Torsional levels of 2,2'-bioxazole

Let φ be the O–C–C–O dihedral angle of 2,2'-bioxazole (SMILES c1coc(-c2ncco2)n1). In cm⁻¹, on 2π-periodic functions,

H = −F d²/dφ² + V, F = 0.643, V = 833 + 179 cos φ − 680 cos 2φ + 9 cos 3φ + 37 cos 4φ + 2 cos 5φ.

V was fitted to MP2/def2-TZVP energies along a relaxed scan (rms error 6 cm⁻¹), and F to the inverse reduced moment of inertia; the rounded numbers define H. Let E₀ < E₁ < … be the levels whose states are even in φ. Bound the ground level E₀ and the spacings above it, and find what they prove about the shape of 2,2'-bioxazole. All claims are about this model, not about experiment.

Bounds, including derived ones, the tabulated min U and any figure marked "at least", are rounded outwards (lower ones down, upper ones up). Percentages come from the printed numbers.

Between 0° and 180°, V peaks at 87° (1554.0). The well at 0° has V = 380.0000 and V″ = 1818.000, so its harmonic quantum is √(2·0.643·1818.000) = 48.3523 and its harmonic ground level 404.1762. The well at 180° has V = 0.0000 and V″ = 2438.000, so its harmonic quantum is √(2·0.643·2438.000) = 55.9935 and its harmonic ground level 27.9968.

For any S(φ), Barta's inequality with exp S gives E₀ ≥ min U, where U = V − 0.643(S″ + S′²). A cosine series S makes U a polynomial in cos φ, whose minimum is checked by Sturm's theorem.

S = −43.4 cos φ gives U ≈ 227.4355 + 151.0938 cos φ − 74.4355 cos 2φ + 9.0000 cos 3φ + 37.0000 cos 4φ + 2.0000 cos 5φ, with the minima 289 at 42° and 27.8699 at 174°.

S = −47.64 cos φ − 1.056 cos 2φ gives a U with the minima 28.2744 at 61° and 27.9009 at 174°.

S = −47.256771 cos φ − 0.18094524 cos 2φ + 0.34305145 cos 3φ gives a U with the minima 27.935474 at 167° and 27.935474 at 176°.

cosines in S | best min U found | distance to the upper bound 27.935476, relative to the zero-point energy 27.9 | time
1 | 27.869 | 0.24% | 80 ms
2 | 27.900 | 0.13% | 100 ms
3 | 27.935473 | 1.1×10⁻⁵% | 200 ms

Excited levels need another argument. Keep cos mφ for m ≤ M. Within the omitted waves H ≥ 0.643m², and only the first 5 of them couple back, so a finite matrix bounds every level from below. That floor passes E₄ only from m ≈ √(404.2/0.643) = 25.1. The upper ends are Ritz values, and the results after this table use M = 48. Rows that would repeat the one above are left out.

M | E₀ | E₄ | time
8 | [−147, 42] | [92, 769] | 7 ms
16 | [−18, 29] | [231, 504] | 20 ms
24 | [27.93512, 27.93560] | [324, 405] | 20 ms
32 | [27.935475, 27.935476] | [404.185832, 404.185833] | 30 ms

In this table Barta's bound with 3 cosines is passed at M = 32. The lowest harmonic level, 27.9968, is too high by at least 0.061.

With E₁ in [139.1562, 139.1563], the spacing E₁ − E₀ is 111.22 to 111.23. The same truncation works in the other sector, where the bounds are subtracted before rounding. Among sin mφ, the lowest level is 55.743 to 55.744 above E₀. E₀ is about 1526.1 below the lowest peak, at 87°.

Which levels belong to the well at 0°? A Ritz vector's residual, over the certified distance to the neighbouring levels, bounds the error in any probability (Davis–Kahan), here by 9×10⁻⁷. The weights from 0° to 87°, with its symmetric images, are:

level | energy | weight
E₀ | [27.935475, 27.935476] | ≤ 0.001
E₁ | [139.1562, 139.1563] | ≤ 0.001
E₂ | [249.2323, 249.2324] | ≤ 0.001
E₃ | [357.9989, 357.9990] | ≤ 0.001
E₄ | [404.185832, 404.185833] | ≥ 0.999

So E₄ is the first of these levels to lie mostly in that range, and it is below the well's rim, 1554.0. That conformer of 2,2'-bioxazole is 376.25 to 376.26 cm⁻¹ above the ground level. Against the well at 180°, the minima alone would say 380.00, and the harmonic levels 376.18.

Gaps and ratios use the printed bounds unless stated. Intermediate decimals and uncertified values are each rounded from full precision, but the harmonic levels and the differences between wells use the printed ones.